An electron in a fourfold-symmetric island with 14 facets

In nm, the crystal is cut out by z ≥ 0, x ≤ 6, z ≤ 3, x + 2z ≤ 9 and x + y + 3z ≤ 13, with their images under x → −x, y → −y and x ↔ y. Bound the lowest eigenvalue λ of the continuum −∇² with hard walls, and the confinement energy 38.1λ/m meV for an effective mass of m = 0.067 electron masses.

Bounds are rounded outwards (lower ones down, upper ones up). Gaps, percentages and energies in meV come from the printed bounds.

facet | copies | corners | area | distance from (0, 0, 2) | copies×area/distance
z = 0 | 1 | (−6, −6, 0), (6, −6, 0), (6, 6, 0), (−6, 6, 0) | 144 | 2 | 72
x = 6 | 4 | (6, −6, 1/3), (6, −6, 0), (6, 6, 0), (6, 6, 1/3), (6, 5/2, 3/2), (6, −5/2, 3/2) | 167/12 | 6 | 167/18
z = 3 | 1 | (−3, −1, 3), (−1, −3, 3), (1, −3, 3), (3, −1, 3), (3, 1, 3), (1, 3, 3), (−1, 3, 3), (−3, 1, 3) | 28 | 1 | 28
x + 2z = 9 | 4 | (3, −1, 3), (6, −5/2, 3/2), (6, 5/2, 3/2), (3, 1, 3) | 21√5/4 | √5 | 21
x + y + 3z = 13 | 4 | (1, 3, 3), (3, 1, 3), (6, 5/2, 3/2), (6, 6, 1/3), (5/2, 6, 3/2) | 37√11/6 | 7√11/11 | 814/21

The volume is 96 + 334/3 + 28/3 + 35 + 518/9 = 2783/9, and a ball of that volume has a lower level (Faber–Krahn), so λ ≥ 0.5608. A trial state that is constant on scaled copies of the surface gives λ ≤ π²Σ(area/distance)/(3×volume) ≈ π²×169.04/(3×309.22), at most 1.799.

The section at height z has the area S = 144 for 0 ≤ z ≤ 1/3, 142 + 12z − 18z² for 1/3 ≤ z ≤ 3/2 and 274 − 124z + 14z² for 3/2 ≤ z ≤ 3. By Faber–Krahn in the plane it costs at least V = (2.4048255…)²π/S, so the lowest level of −f″ + Vf is a lower bound. With each slab's least V, integrate −f″ + Vf = 1.26f downwards from f(3) = 0:

down to z | largest S | V ≥ | −f′/f
2.8 | 36.56 | 0.496 | 4.95
2.6 | 46.24 | 0.392 | 2.38
2.4 | 57.04 | 0.318 | 1.48
2.2 | 68.96 | 0.263 | 0.983
2 | 82.00 | 0.221 | 0.644
1.8 | 96.16 | 0.188 | 0.377
1.6 | 111.4 | 0.163 | 0.143
1.4 | 123.5 | 0.147 | −0.080
1.2 | 130.5 | 0.139 | −0.313
1 | 136.0 | 0.133 | −0.579
0.8 | 140.1 | 0.129 | −0.916
0.6 | 142.7 | 0.127 | −1.41
0.4 | 143.9 | 0.126 | −2.29
0.2 | 144.0 | 0.126 | −4.73
0 | 144.0 | 0.126 | −124

With no node, λ ≥ 1.26. Among states even under x → −x and y → −y, Liu's Crouzeix–Raviart bound (12852 faces) puts the first two levels above 1.15 and 1.7. Given the second, Lehmann–Goerisch turns each Ritz upper bound into a lower one, here with polynomials on 105 tetrahedra:

degree | functions | lower | upper | gap/upper | time
2 | 125 | 1.26 | 1.39 | 9.4% | 20 ms
3 | 435 | 1.3599 | 1.3644 | 0.33% | 50 ms
4 | 1050 | 1.36291 | 1.36373 | 0.060% | 0.1 s
6 | 3615 | 1.36347 | 1.36363 | 0.012% | 0.7 s

With 1.36347 ≤ λ ≤ 1.36363, the energy is 775.346 to 775.438 meV, of which Faber–Krahn proves 41% and the slices 92%. The lowest level that is odd under x → −x lies in [1.7459, 1.7485], by the same method, so it is 217.3 to 219.0 meV higher.